A ring of 25 squares around 1/3 of a flux quantum

· A B C D · ·
· E F G H I J
K L ○ M N O P
Q R S T U · ·
V W X Y · · ·

A flux f = 1/3 threads the hole ○, and the lettered unit squares are field-free, with Neumann walls. Bound the lowest eigenvalue λ₁ of the continuum magnetic Laplacian.

Bounds, including those on the difference between two levels, are rounded outwards (lower ones down, upper ones up). Gaps and that difference come from the printed bounds.

For an upper bound, let ψ have constant modulus, and let its phase change only across the strips from the hole to the outside: BF, KL and SX of length 2; MNOP of length 4. They add like resistors, to Σ1/length = 7/4, so λ₁ ≤ (2π/3)²/(25×7/4) ≤ 0.101.

From below, split ψ into its means on the squares and a remainder, which costs at least π². That gives 1/λ₁ ≤ 1/a + 1/π², where a is the lowest level of the squares' graph Laplacian, with the phase 2π/3 on RS and WX. Less 0.0298, that matrix has these Gaussian pivots:

square | neighbours | diagonal | pivot
A | B E | 1.9702 | 1.970
B | A C F | 2.9702 | 2.463
C | B D G | 2.9702 | 2.564
D | C H | 1.9702 | 1.580
E | A F L | 2.9702 | 2.337
F | B E G | 2.9702 | 1.819
G | C F H M | 3.9702 | 2.619
H | D G I N | 3.9702 | 2.645
I | H J O | 2.9702 | 2.592
J | I P | 1.9702 | 1.584
K | L Q | 1.9702 | 1.970
L | E K R | 2.9702 | 1.782
M | G N T | 2.9702 | 2.446
N | H M O U | 3.9702 | 2.884
O | I N P | 2.9702 | 1.957
P | J O | 1.9702 | 0.473
Q | K R V | 2.9702 | 2.311
R | L Q S W | 3.9702 | 2.649
S | R T X | 2.9702 | 2.593
T | M S U Y | 3.9702 | 2.967
U | N T | 1.9702 | 0.654
V | Q W | 1.9702 | 1.389
W | R V X | 2.9702 | 1.384
X | S W Y | 2.9702 | 1.357
Y | T X | 1.9702 | 0.0021

All 25 are positive, so a > 0.0298 and λ₁ ≥ 0.0297. On Crouzeix–Raviart triangles of diameter h:

h | edges | Liu's bound | linear Ritz | gap/Ritz | time
1 | 164 | 0.0324 | 0.0414 | 22% | 20 ms
1/2 | 628 | 0.0348 | 0.0385 | 9.6% | 50 ms
1/4 | 2456 | 0.0358 | 0.0373 | 4.0% | 90 ms
1/8 | 9712 | 0.03627 | 0.03685 | 1.6% | 0.6 s

Given Liu's bound on a higher level, Lehmann–Goerisch with quartic elements encloses two.

f | graph bound | given | λ₁ | λ₂ | strips' bound
1/12 | 0.00198 | λ₃ ≥ 0.391 | 0.002448 to 0.002449 | 0.2014 to 0.2016 | π²/1575 ≤ 0.00627
1/6 | 0.00788 | λ₃ ≥ 0.392 | 0.009682 to 0.009684 | 0.1873 to 0.1874 | 4π²/1575 ≤ 0.0251
1/4 | 0.0173 | λ₃ ≥ 0.394 | 0.02132 to 0.02134 | 0.1669 to 0.1670 | π²/175 ≤ 0.0564
1/3 | 0.0297 | λ₃ ≥ 0.395 | 0.03655 to 0.03657 | 0.1436 to 0.1437 | 16π²/1575 ≤ 0.101
5/12 | 0.0432 | λ₃ ≥ 0.396 | 0.05316 to 0.05317 | 0.1214 to 0.1215 | π²/63 ≤ 0.157
1/2 | 0.0509 | λ₃ ≥ 0.396 | 0.06267 to 0.06268 | 0.1099 to 0.1100 | 4π²/175 ≤ 0.226

At f = 1/2 they avoid crossing by 0.0472 to 0.0474, and the lower quartic state has these probabilities, in percent and uncertified:

  · 2.1 3.2 4.9 6.2   ·   ·
  · 1.0 2.7 4.9 6.6 8.3 9.4
0.1 0.1   ○ 5.0 6.4 8.2 9.4
0.5 0.8 2.2 4.1 5.6   ·   ·
1.0 1.4 2.4 3.5   ·   ·   ·